Necessary and sufficient conditions for the soft-core van der Waals potential to bind

In the continuum in three dimensions, H = −∇² − g v(r) (ħ = 1, mass ½), with v(r) = 1/(1 + r⁶). For angular momenta ℓ = 0, 1, 2, 3, 4, 6 and 12, bound the coupling at which the first bound state appears.

Bounds and their coefficients are rounded outwards (lower bounds down, sufficient couplings up). The table of lower bounds and the errors come from the printed numbers.

With t = ln r and λ = ℓ + ½, a sector binds exactly when some w(t), which stands for √r times the radial function, has ∫(w′² + λ²w²) dt < g∫q w² dt, where q = r²v. Hölder's inequality and the sharp Sobolev inequality on the line then require g^p I(p) ≥ C(2λ)^(2p−1), with I(p) = ∫q^p dt and C = p^p Γ(p)²/((p − 1)^(p−1) Γ(2p)) (Glaser–Martin–Grosse–Thirring). p = 1 is Bargmann's condition.

I(1) = ∫ r/(1 + r⁶) dr ≈ 0.604600, so g ≥ 3.3079λ
I(5/4) = ∫ r^(3/2)/(1 + r⁶)^(5/4) dr ≈ 0.441592, so g ≥ 4.9584λ^(6/5)
I(3/2) = ∫ r²/(1 + r⁶)^(3/2) dr = 1/3 ≈ 0.333333, so g ≥ 5.3120λ^(4/3)
I(2) = ∫ r³/(1 + r⁶)² dr ≈ 0.201533, so g ≥ 5.1442λ^(3/2)
I(3) = ∫ r⁵/(1 + r⁶)³ dr = 1/12 ≈ 0.0833333, so g ≥ 4.4208λ^(5/3)
I(4) = ∫ r⁷/(1 + r⁶)⁴ dr ≈ 0.0373210, so g ≥ 3.9039λ^(7/4)
I(6) = ∫ r¹¹/(1 + r⁶)⁶ dr = 1/120 ≈ 0.00833333, so g ≥ 3.3135λ^(11/6)
p → ∞ is Hardy's bound. q peaks at r ≈ 0.891, where dq/dr = 2r/(1 + r⁶) − 6r⁷/(1 + r⁶)² vanishes, and q ≤ 0.52914 gives g ≥ 1.8898λ².

The resulting lower bounds on g are:
ℓ | p = 1 | 5/4 | 3/2 | 2 | 3 | 4 | 6 | ∞
0 | 1.65 | 2.158 | 2.108 | 1.81 | 1.39 | 1.16 | 0.929 | 0.472
1 | 4.96 | 8.06 | 9.12 | 9.450 | 8.68 | 7.93 | 6.96 | 4.25
2 | 8.26 | 14.8 | 18.0 | 20.33 | 20.35 | 19.4 | 17.7 | 11.8
3 | 11.5 | 22.2 | 28.2 | 33.6 | 35.668 | 34.96 | 32.9 | 23.1
4 | 14.8 | 30.1 | 39.4 | 49.1 | 54.22 | 54.27 | 52.2 | 38.2
6 | 21.5 | 46.8 | 64.4 | 85.2 | 100.0 | 103.29 | 102.4 | 79.8
12 | 41.3 | 102 | 154 | 227 | 297 | 324 | 339.8 | 295

As v never rises, the s wave also needs √g ∫√v dr ≥ π/2 (Calogero–Cohn), and ∫√v dr ≈ 1.40218 gives g ≥ 1.25. Martin's s-wave condition is g² ∫v dr ∫r²v dr ≥ 1. Here ∫v dr ≈ 1.04720 and ∫r²v dr = π/6 ≈ 0.523599, so g ≥ 1.35.

Any trial w gives a sufficient coupling, the left side's integral over the right's. Calogero's has a kink at r = R, and the Sobolev optimizers are smooth.
ℓ = 0: √min(r/R, R/r) with R = 0.83 gives 1/0.41640, or 2.41. √sech(ln(r/0.79)) gives (3π/8)/0.534136, or 2.206.
ℓ = 1: min(r/R, R/r)^(3/2) with R = 0.86 gives 3/0.25081, or 11.97. sech(3 ln(r/0.82)/2) gives 4/0.419230, or 9.542.
ℓ = 2: min(r/R, R/r)^(5/2) with R = 0.87 gives 5/0.17661, or 28.4. sech(5 ln(r/0.85)/2) gives (20/3)/0.318852, or 20.91.
ℓ = 3: min(r/R, R/r)^(7/2) with R = 0.87 gives 7/0.13519, or 51.8. sech²(7 ln(r/0.85)/4) gives (56/5)/0.312927, or 35.792.
ℓ = 4: min(r/R, R/r)^(9/2) with R = 0.87 gives 9/0.10901, or 82.6. sech²(9 ln(r/0.86)/4) gives (72/5)/0.262880, or 54.78.
ℓ = 6: min(r/R, R/r)^(13/2) with R = 0.87 gives 13/0.078104, or 167. sech³(13 ln(r/0.87)/6) gives (832/35)/0.228948, or 103.83.
ℓ = 12: min(r/R, R/r)^(25/2) with R = 0.87 gives 25/0.041749, or 599. sech⁸(25 ln(r/0.87)/16) gives (163840/2431)/0.196770, or 342.52.

A validated node count gives the true thresholds, and relative errors are measured from the middle of its interval. The table has them for the better upper bound and for the best finite p above. Its last columns share out the latter's loss, unless that is negligible, between the two inequalities, in the true state (uncertified).
ℓ | between | upper bound's error | p | its error | Hölder's share | Sobolev's
0 | 2.1742 and 2.1743 | 1.5% | 5/4 | 0.75% | 79% | 21%
1 | 9.5139 and 9.5140 | 0.29% | 2 | 0.67% | 72% | 28%
2 | 20.725 and 20.726 | 0.89% | 3 | 1.8% | 63% | 37%
3 | 35.7598 and 35.7599 | 0.090% | 3 | 0.26% | 76% | 24%
4 | 54.598 and 54.599 | 0.33% | 4 | 0.60% | 62% | 38%
6 | 103.654 and 103.655 | 0.17% | 4 | 0.35% | 67% | 33%
12 | 341.665 and 341.666 | 0.25% | 6 | 0.55% | 59% | 41%